A spin glass with unequal bonds on the square bilayer, repeating every 24 sites

The infinite square bilayer consists of the integer points (x, y, z) with z = 0 or 1, with metric R² = x² + y² + z². Spins σ = ±1 have H = −Σ J σσ′, with bonds on the pairs at R² = 1. The couplings have periods (4,0,0) and (0,3,0). A cell's sites are a (0,0,0), b (1,0,0), c (2,0,0), d (3,0,0), e (0,1,0), f (1,1,0), g (2,1,0), h (3,1,0), i (0,2,0), j (1,2,0), k (2,2,0), l (3,2,0), m (0,0,1), n (1,0,1), o (2,0,1), p (3,0,1), q (0,1,1), r (1,1,1), s (2,1,1), t (3,1,1), u (0,2,1), v (1,2,1), w (2,2,1), x (3,2,1). Two letters name a bond, which may cross into the next cell. Unless listed, J = 1.

Sample 1: J = −1 on ad, bc, cd, ei, ht, kl, nr, nv, ow, rv, sw; J = −2 on bj, dp, ef, lx, mq; J = 2 on bf, ck, dh, fj, gk, ij, mn, os, vw, wx; J = −3 on cg, fg, il, kw; J = 3 on ab, ai, co, dl, iu, no, px, qt, uv.
Sample 2: J = −1 on am, bf, dl, kw, lx, mu, nr, st; J = −2 on ef, fj, pt; J = 2 on ad, bn, cd, ck, ij, jk, mn, mq, tx; J = −3 on ae, ai, co, eq, gh, ow, px; J = 3 on ab, ht, il, kl, mp, no, nv, qt, uv.
Sample 3: J = −1 on ai, bj, ck, dp, eh, ij, iu, jv, mq, op, ow, qt, rs, st, ux; J = −2 on ae, bn, cd, no, qu, sw; J = 2 on ab, bf, cg, dl, ef, jk, vw; J = −3 on am, bc, dh, fj, ht, os, rv; J = 3 on eq, fg, gh, gk, gs, kl, lx, mn, mp, mu, pt, tx, uv.
Sample 4: J = −1 on bn, mp, nv; J = −2 on ai, ck; J = 2 on bf, fj, gh, gs, il, lx, ow, pt, ux, vw; J = −3 on gk, jk, sw; J = 3 on ab, ad, bc, eh, ei, eq, iu, kl, op.

Bound each sample's ground-state energy per cell, E₀, over all configurations of the infinite lattice.

Per cell, E = −S + 2W, where S is the sum of the strengths |J|, and W is that sum over the broken (positive) terms. A loop with a negative product of J is frustrated: it must break a bond. If such loops are weighted so that those through each term add to at most its strength, their total weight is at most W. Those tried here repeat no letter, and loops must close in the infinite lattice.

Sample 1 has S = 101. Its shortest candidates have 4 terms (abfe, abji, adhe, aeqm, bcgf, bcon, bfrn, cgso, efrq, ehtq, eiuq, fgkj, fgsr, fjvr, ghlk, ghts, jkwv, klxw, mnvu, mptq, nosr, opxw, qrvu, stxw), and the best weights give W ≥ 14. Breaking ae, bc, bj, eq, gs, jk, kl, mp, mu, nr, op, rv, sw in every cell would pay for these, but gives aijvnm no break. Allowing up to 6, 8 terms (160, 973 candidates) gives 33/2, 17.
The certificate puts weight 2 on abji; 1 on bcgf, cgso, klxw, mptq, ckwxpo, cdlhgk, mnowvu; 1/2 on abfe, adhe, eiuq, fjvr, fgkj, jkwv, nosr, aiuvnm, abnvui, adhtqm, cgkwso, cgfrno, eiuxtq, qrvuxt, qrswvu, bfehtqmn. So E₀ ≥ −101 + 2·17 = −67.
Setting σ = +1 only on d, e, g, h, k, l, q, r, s, t breaks ae, bc, bj, ck, fr, ht, jk, kl, nv, os, ow, pt, qu, tx, so W = 17 and E₀ = −67. The shortest loops proved 82% of W. A ground state can break terms with spare strength only at zero density, and here these are dh, dl, dp, ef, fg, fj, il, iu, lx, no, px, st.

Sample 2 has S = 104. Its shortest candidates have 4 terms (abfe, abji, abnm, adhe, adpm, aeqm, aium, bcgf, bcon, cdhg, cdlk, cdpo, cgso, ckwo, dhtp, dlxp, ehtq, eiuq, fgkj, fjvr, ghlk, gkws, hlxt, ilxu, jkwv, mnrq, mnvu, mptq, nosr, nowv, stxw), and the best weights give W ≥ 55/3. Breaking bc, bf, bj, eh, fr, iu, kw, sw, vw in every cell, am, cd, fg, hl, mu, os, pt in 2/3 of the cells and cg, dl, dp, gk, lx, mn, mq, nr in 1/3 of the cells would pay for these, but gives abnrqe only 1/3 of a break. Allowing up to 6, 8, 10 terms (161, 994, 6398 candidates) gives 19, 39/2, 20.
The certificate puts weight 3/2 on mptq; 1 on abfe, abji, bcon, eiuq, fjvr, hlxt, mnvu, nowv, stxw, adckli, mnvuxp; 1/2 on aeqm, adhe, adpm, cgso, ckwo, cdlk, cdpo, ehtq, fgkj, nosr, abnrqe, cghtpo, abnowkji, efjkgsrq, aefghdlkji. So E₀ ≥ −104 + 2·20 = −64.
Setting σ = −1 only on a, b, c, d, f, h, q, r, t, w, x breaks bf, bj, bn, cg, ck, dp, eh, fg, hl, mq, mu, qu, rs, rv, sw, ux, vw, so W = 20 and E₀ = −64. The shortest loops proved 92% of W. Strength is spare on gh, ht, il, kl, ow, px, qt, uv.

Sample 3 has S = 113. Its shortest candidates have 4 terms (abfe, abji, adhe, adli, aeqm, aium, bcgf, bckj, bcon, bfrn, bjvn, cdpo, cgso, dhtp, dlxp, ehli, ehtq, fgkj, fgsr, fjvr, gkws, hlxt, ijvu, jkwv, mnrq, mpxu, nosr, opts, qtxu, rswv), and the best weights give W ≥ 15. Breaking ai, bf, co, dp, eh, hl, jk, jv, kw, mq, op, rs, ux in every cell would pay for these, but gives aeqtpm no break. Allowing up to 6 terms (160 candidates) gives 18.
The certificate puts weight 1 on aium, adhe, bcgf, cgso, dhtp, fjvr, fgkj, hlxt, mnrq, mpxu, opts, rswv, aeqtpm, bfgson, bckwon, bcdlkj, gklxws, ghtxlk. So E₀ ≥ −113 + 2·18 = −77.
Setting σ = −1 only on a, b, d, j, o, u, v, w, and reversing all spins with each step of (0,3,0), breaks ai, bf, co, eh, ht, jk, jv, kw, mq, px, qt, rs, st, wx, so W = 18 and E₀ = −77. The shortest loops proved 83% of W. Strength is spare on ab, am, cd, dh, dl, ef, ei, eq, fj, gh, ij, il, mn, mp, mu, nv, qu, rv, tx, uv, vw.

Sample 4 has S = 96. Its shortest candidates have 4 terms (abji, abnm, adli, adpm, aium, bcon, bfrn, cdlk, ckwo, ghlk, jkwv, mnvu, mptq, mpxu, nowv, rswv, stxw), and the best weights give W ≥ 10. Breaking bj, bn, dl, hl, kw, mp, mu, no, rs, st in every cell would pay for these, but gives abckji no break. Allowing up to 6 terms (127 candidates) gives 12.
The certificate puts weight 1 on abji, bfrn, ckwo, cdlk, ghlk, mnvu, mptq, rswv, stxw, adpxui, ehgkli, gkjvws. So E₀ ≥ −96 + 2·12 = −72.
Setting σ = +1 only on k breaks ai, bn, kl, kw, mp, nv, sw, so W = 12 and E₀ = −72. The shortest loops proved 83% of W.

All this took 3 s.